Bounds without integrals for a particle on the 3-sphere

(a) A particle on the unit 3-sphere has H = −∇² + V with V = 16 cos θ + 4 cos²θ − 10 cos³θ (ħ²/2m = 1), where θ is the angle from a pole. E₀ is its lowest energy. Enclose E₀ between the extremes of local energies.
(b) As in (a), with V = 16 cos θ + 16 cos²θ − 10 cos³θ.

Bounds are rounded outwards (lower ones down, upper ones up). Gaps and percentages come from the rounded numbers as printed.

(a) The ground state has no node, so work among functions of θ alone. Here ∇²ψ = ψ″ + 2ψ′ cot θ, with weight sin²θ. With c = cos θ ∈ [−1, 1], V = −10c³ + 4c² + 16c.

The positive function φ = exp(−∫W dθ) has the local energy U = Hφ/φ = V + div W − W², where div W = W′ + 2W cot θ. Barta's inequality gives E₀ ≥ inf U. If φ has finite energy, its energy is an average of U, so E₀ ≤ sup U too.

With W = (bc² + a) sin θ, U = b²c⁶ + (2ab − b²)c⁴ + (5b − 10)c³ + (a² − 2ab + 4)c² + (3a − 2b + 16)c − a², and inf U is largest near a = −1.52 and b = 2.02. For W = (2c² − 3/2) sin θ,
  div W = 10c³ − 17c/2 and W² = −4c⁶ + 10c⁴ − 33c²/4 + 9/4
  U = 4c⁶ − 10c⁴ + 49c²/4 + 15c/2 − 9/4
  U + 71/20 = 4c⁶ − 10c⁴ + 49c²/4 + 15c/2 + 13/10 = (c + 2/5)²[4(c² − 2c/5 − 5/4)² + (c + 1)(32c/25 + 212/125) + 2/125] + (89c/6250 + 163/6250) ≥ 0
so E₀ ≥ −71/20 = −3.55.

With W = (kc² + bc + a) sin θ, U = k²c⁶ + 2bkc⁵ + (2ak + b² − k²)c⁴ + (2ab − 2bk + 5k − 10)c³ + (a² − 2ak − b² + 4b + 4)c² + (−2ab + 3a − 2k + 16)c − a² − b, and inf U is largest near a = −2.19, b = −1.60 and k = 0.836. For W = (3c²/4 − 33c/20 − 11/5) sin θ,
  div W = 15c³/4 − 33c²/5 − 81c/10 + 33/20 and W² = −9c⁶/16 + 99c⁵/40 + 57c⁴/50 − 1947c³/200 − 2167c²/400 + 363c/50 + 121/25
  U = 9c⁶/16 − 99c⁵/40 − 57c⁴/50 + 697c³/200 + 1127c²/400 + 16c/25 − 319/100
  U + 13/4 = (c + 2/3)²[(c + 1/6)²[(1 − c)(57/20 − 9c/16) + 1491/1600] + (1/4)(c − 51/200)² + 973/72000] + (49/10000)(c − 8/63)² ≥ 0
so E₀ ≥ −13/4 = −3.25.

The same form can make sup U small instead. For W = (c²/2 − 23c/10 − 5/2) sin θ,
  div W = 5c³/2 − 46c²/5 − 17c/2 + 23/10 and W² = −c⁶/4 + 23c⁵/10 − 127c⁴/50 − 69c³/5 − 173c²/50 + 23c/2 + 25/4
  U = c⁶/4 − 23c⁵/10 + 127c⁴/50 + 63c³/10 − 87c²/50 − 4c − 79/20
  −29/10 − U = (c + 1)(1 − c)[(c + 2/5)²[(1 − c)(9/4 − c/4) + 7/10] + (9/5)(c + 17/30)²] ≥ 0
so E₀ ≤ −29/10 = −2.9. Here φ is smooth and bounded.

So −3.25 ≤ E₀ ≤ −2.90, a gap of 12% of the zero-point energy (2.83). Numerically (uncertified) E₀ ≈ −3.175. On the same scale the lower bounds −3.55 and −3.25 miss it by 13% and 2.7%, and the upper by 9.7%.

(b) With c = cos θ ∈ [−1, 1], V = −10c³ + 16c² + 16c.

With W = (bc + a) sin θ, U = b²c⁴ + (2ab − 10)c³ + (a² − b² + 4b + 16)c² + (−2ab + 3a + 16)c − a² − b, and inf U is largest near a = −1.73 and b = −3.19. For W = (−10c/3 − 5/3) sin θ,
  div W = −40c²/3 − 5c + 10/3 and W² = −100c⁴/9 − 100c³/9 + 25c²/3 + 100c/9 + 25/9
  U = 100c⁴/9 + 10c³/9 − 17c²/3 − c/9 + 5/9
  U + 1/3 = 100c⁴/9 + 10c³/9 − 17c²/3 − c/9 + 8/9 = (c − 1/2)²[(100/9)(c + 11/20)² + 7/162] + (121/324)(c + 7/22)² ≥ 0
so E₀ ≥ −1/3 > −0.34.

The same form can make sup U small instead. For W = (−19c/4 − 2) sin θ,
  div W = −19c² − 6c + 19/4 and W² = −361c⁴/16 − 19c³ + 297c²/16 + 19c + 4
  U = 361c⁴/16 + 9c³ − 345c²/16 − 9c + 3/4
  7/4 − U = −361c⁴/16 − 9c³ + 345c²/16 + 9c + 1 = (c + 1)(1 − c)[(361/16)(c + 72/361)² + 37/361] ≥ 0
so E₀ ≤ 7/4 = 1.75. Here φ is smooth and bounded.

With W = (kc² + bc + a) sin θ, U = k²c⁶ + 2bkc⁵ + (2ak + b² − k²)c⁴ + (2ab − 2bk + 5k − 10)c³ + (a² − 2ak − b² + 4b + 16)c² + (−2ab + 3a − 2k + 16)c − a² − b, and inf U is largest near a = −1.64, b = −2.76 and k = 1.06. For W = (7c²/5 − 13c/5 − 8/5) sin θ,
  div W = 7c³ − 52c²/5 − 38c/5 + 13/5 and W² = −49c⁶/25 + 182c⁵/25 − 8c⁴/25 − 78c³/5 − 7c²/25 + 208c/25 + 64/25
  U = 49c⁶/25 − 182c⁵/25 + 8c⁴/25 + 63c³/5 + 147c²/25 + 2c/25 + 1/25
  U − 1/40 = (8/75)(c + 3/8)² + c²(c + 2/3)²[(49/25)(c − 53/21)² + 7/45] + c²(97c/675 + 7/45) ≥ 0
so E₀ ≥ 1/40 > 0.02.

So 0.02 ≤ E₀ ≤ 1.75, a gap of 50% of the zero-point energy (3.49). Numerically (uncertified) E₀ ≈ 0.267. On the same scale the lower bounds −0.34 and 0.02 miss it by 17% and 7.1%, and the upper by 42%.